Certified correlations of a spin-½ Heisenberg strip with three sites, one square and one pendant spin per cell

Each cell n ∈ ℤ has spins aₙ, bₙ and cₙ of length ½ (ħ = 1), and

H = Σₙ [0.5 (aₙ·bₙ + aₙ·cₙ + cₙ·aₙ₊₂) + aₙ·aₙ₊₁].

Bound the mean of O = aₙ·aₙ₊₁, averaged over n, in every ground state, and then other correlations.

Bounds, including those on probabilities, are rounded outwards (lower ones down, upper ones up). Widths and probabilities come from the printed bounds.

The spectrum of O runs from −0.75 to 0.25. A matrix-product state of bond dimension χ = 48 has energy at most U = −0.8339 per cell. A ground state of H is a trial state for H + tΣₙO, so if that operator's energy is at least L(t), then t⟨O⟩ ≥ L(t) − U.

For t = −1, that operator is the sum of the translates of

K = 0.5 a₃·b₃ + 0.5 a₃·c₃ + 0.5 c₁·a₃.

The cluster also holds a₂, b₂ and c₂, which this operator leaves free but the sectors count. The sectors of K begin at −0.625 for total spin ½, −0.625 for 3/2, −0.625 for 5/2 and 0.375 for 7/2. So ⟨O⟩ ≤ (−0.625 + 0.8339)/(−1) ≤ −0.208.

Averaged over translations, any state's density matrix on the consecutive sites c₁, a₂, b₂, c₂, a₃, b₃, c₃, a₄, b₄, c₄, a₅ (written c₁…a₅) has equal marginals on its first and last eight spins. Minimizing the energy over all such matrices, at round values of t picked with hindsight from the optimization below, gives:

t | L(t) | ⟨O⟩
−1 | −0.613 | ≤ −0.220
−0.5 | −0.708 | ≤ −0.251
−0.2 | −0.7954 | ≤ −0.192
0.5 | −1.047 | ≥ −0.427
1 | −1.250 | ≥ −0.417
2 | −1.685 | ≥ −0.426

With t optimized for each side, and shown rounded, the interval closes as follows. Each row rests on separate certificates, which are not printed. Widths are fractions of the operator's spectral range.

best cluster tried of each length, by L(0) | L(0) | best t (lower, upper) | ⟨O⟩ | width | time
c₁…a₃ | −1.088 | 5.9, −1.123 | −0.744 to 0.039 | 78% | 0.04 s
c₁…b₃ | −1.076 | 5.9, −1.0 | −0.744 to −0.025 | 72% | 0.05 s
c₁…c₃ | −0.988 | 4.3, −0.81 | −0.742 to −0.217 | 53% | 0.1 s
c₁…a₄ | −0.87501 | 1.3, −0.617 | −0.429 to −0.235 | 19% | 0.1 s
b₁…a₄ | −0.865 | 0.99, −0.55 | −0.418 to −0.249 | 17% | 0.2 s
a₁…a₄ | −0.864 | 0.98, −0.55 | −0.416 to −0.251 | 17% | 0.6 s
c₁…a₅ | −0.862 | 0.95, −0.539 | −0.416 to −0.253 | 16% | 2 s

Without any U, c₁…a₅ allows −0.501 to 0.25; with U = −0.62499 (χ = 1), −0.493 to −0.012; with U = −0.785 (χ = 2), −0.450 to −0.180; with U = −0.8239 (χ = 4), −0.425 to −0.235; with U = −0.8303 (χ = 8), −0.419 to −0.246.

The same method bounds other means. The last two columns, from the density matrix that gives L(0) and from the trial state, are uncertified.

operator | spectral range | proved on c₁…a₅ | width | at L(0) | trial state
aₙ·bₙ | 1 | −0.477 to −0.195 | 28% | −0.346 | −0.352
aₙ·cₙ | 1 | −0.464 to −0.220 | 24% | −0.343 | −0.328
aₙ·aₙ₊₁ | 1 | −0.416 to −0.253 | 16% | −0.346 | −0.330
bₙ·cₙ | 1 | 0.141 to 0.25 | 11% | 0.242 | 0.240
cₙ·aₙ₊₁ | 1 | 0.186 to 0.25 | 6.4% | 0.244 | 0.236
bₙ·aₙ₊₁ | 1 | 0.144 to 0.25 | 11% | 0.234 | 0.221
cₙ·bₙ₊₁ | 1 | −0.520 to −0.114 | 41% | −0.326 | −0.289
bₙ·bₙ₊₁ | 1 | −0.463 to −0.058 | 41% | −0.361 | −0.297
cₙ·cₙ₊₁ | 1 | −0.420 to −0.141 | 28% | −0.317 | −0.274

These averages over n have consequences. The spins aₙ and aₙ₊₁ are entangled for at least some n, as −0.253 < −0.25, the limit for separable states, and form a singlet with mean probability 50.3 to 66.6%.